A moment bootstrap for the infinite-U Hubbard model on the decorated diamond lattice at n = 1/2

Spin-½ electrons move on an infinite three-dimensional lattice with sites A, B, C, D, E and F in each cell, and the operators c are projected so that no site is doubly occupied. Each cell's bonds, with the far end's cell offset in brackets, are A–C, B–C, B–D, B–E, B–F, D–A(1,0,0), E–A(0,1,0), F–A(0,0,1). Coordination numbers are 4 for A and B, and 2 for C, D, E and F.

  H = −Σ_bonds t T_ij,

with T_ij = Σ_σ (c†_iσ c_jσ + h.c.) and n_i = n_i↑ + n_i↓. Here t = 1. There are n = 1/2 electrons per site, or 3 per cell, and e is the ground-state energy per site. Which families of operators raise the lower bound on e most?

Bounds on e are rounded outwards (lower ones down, upper ones up). Gaps and percentages come from the rounded bounds.

For any operators O_a, the matrix ⟨O_a† O_b⟩ is positive semidefinite. The expectation values (moments) of a ground state averaged over the symmetries of H obey this. So the least energy of all symmetric moments that do, and that have the given density, is a lower bound, which a sum of squares certifies. Sites are named by position, so B100 is site B of cell (1,0,0). The equations of motion
  [c↑(A111), H] = −[c↑(D011) + c↑(E101) + c↑(F110) + c↑(C111)] + 0.5 n(A111) [c↑(D011) + c↑(E101) + c↑(F110) + c↑(C111)] − (S(A111)·σ [c(D011) + c(E101) + c(F110) + c(C111)])↑,
  [c↑(C000), H] = −[c↑(A000) + c↑(B000)] + 0.5 n(C000) [c↑(A000) + c↑(B000)] − (S(C000)·σ [c(A000) + c(B000)])↑
suggest which O to try, with S_i the spin at i and σ the Pauli matrices.

Positive density matrices on single bonds, kept throughout, give e ≥ −1.3334. At that optimum the amplitudes g = ⟨c†_i↑ c_j↑⟩ around site A have Σg² = 4 × 0.250² ≈ 0.250, above Pauli's limit ⟨n↑⟩(1 − ⟨n↑⟩) = 0.250 × 0.750 ≈ 0.188. Operators are taken from windows: those of radius 0 to 4, counted in bonds, around the sites B000 C000 D000 hold 3, 7, 15, 27 and 51 sites. Taking as O every c_i and c†_i in the largest window gives −0.9377. That optimum has Σg² = 4 × 0.176² ≈ 0.124. The site is empty, spin up or spin down with probabilities 0.381, 0.3095 and 0.3095, and Cauchy–Schwarz limits Σg² to 0.381 × 0.3095 ≈ 0.118, so no state has these moments. With windows of radius 0, 1, 2, 3 and 4 this bound is −1.3334, −0.9732, −0.9418, −0.9388 and −0.9377.

Upper bounds come from trial states. Uncorrelated sites, filled at random, have energy 0. A Fermi sea with one fixed spin direction on each site (a net spin of 0.25 per site) gives e ≤ −0.6408. Separate rods holding 7/8 of the bonds, in matrix-product states of bond dimension 120, give e ≤ −0.6270. A gap is the distance from a lower bound to −0.6408, relative to the energy 0.6408 gained over the uncorrelated sites.

Each round now tries every remaining family and keeps the best. One-site operators fill the window of radius 4, and the others that of radius 3, which has 26 bonds. Here a pair i, j is a bond; a triple i, j, k is any three connected sites; l is two bonds from i; ñ_i = n_i − 2/3. Adjoints and all spin components are included. The 5-site ρ is the density matrix of the sites B000 C000 D000 E000 F000. A ground state also has ⟨[H, O]⟩ = 0, which is tried for number-conserving O of low degree whose equation needs no new moments. Trials above a size limit were skipped. Each entry is the rise of the rounded lower bound, in percent of the distance 0.2969 from −0.9377 to the upper bound, and 0 stands for anything under 0.05.
family | new moments at first | round 1 | round 2 | round 3 | round 4
{n_i, S_i, c†_i c_j} | 268 | 50.2 | 0.9 | 0 | not tried
c_i c_j | 44 | 0 | 0.6 | 0 | 0
ñ_i c_j | 169 | 50.7 | 2.5 | kept | kept
S_i c_j | 240 | 60.2 | kept | kept | kept
S_i S_j | 64 | 0 | 0 | 0 | 0
c_i c_j c_k | 207 | 0 | 0 | 0 | not tried
c†_i c_l | 157 | 0 | 0 | 0 | not tried
S_i c_l | 409 | 1.1 | 2.1 | 4.5 | kept
5-site ρ | 51 | 52.5 | 1.7 | 0.6 | 0.2
⟨[H, O]⟩ = 0 | 0 | no equations | 0.2 | 0 | 0.1
Once ñ_i c_j is in, the gain from S_i c_l grows from 2.1% to 4.5%. Most of what 5-site ρ offered in round 1 is also supplied by S_i c_j. Most of what {n_i, S_i, c†_i c_j} offered in round 1 is also supplied by S_i c_j.

In the ladder each row adds to those above it. The last columns are some uncertified means at one optimum. Sums and limits use their unrounded values.
added | moments | largest matrix | seconds for this solve alone | lower bound | gap | T_ij | S_i·S_j | Σg² | its Cauchy–Schwarz limit
bonds only | 5 | 2 | <0.1 | −1.3334 | 108% | 1.000 | 0.000 | 0.250 | 0.125
c_i | 49 | 51 | 0.1 | −0.9377 | 46% | 0.703 | −0.030 | 0.124 | 0.118
S_i c_j | 289 | 103 | 0.8 | −0.7590 | 18% | 0.569 | −0.054 | 0.081 | 0.125
ñ_i c_j | 574 | 155 | 3 | −0.7517 | 17% | 0.564 | −0.042 | 0.079 | 0.125
S_i c_l | 1466 | 235 | 21 | −0.7382 | 15% | 0.554 | −0.051 | 0.077 | 0.125
5-site ρ | 1500 | 235 | 20 | −0.7375 | 15% | 0.553 | −0.052 | 0.076 | 0.125

From the bound −0.7375 after round 4, leaving out c_i costs 0.0443; S_i c_j costs 0.0209; S_i c_l costs 0.0124; ñ_i c_j costs 0.0045; 5-site ρ costs 0.0007.

Result: −0.7375 ≤ e ≤ −0.6408, a gap of 15%.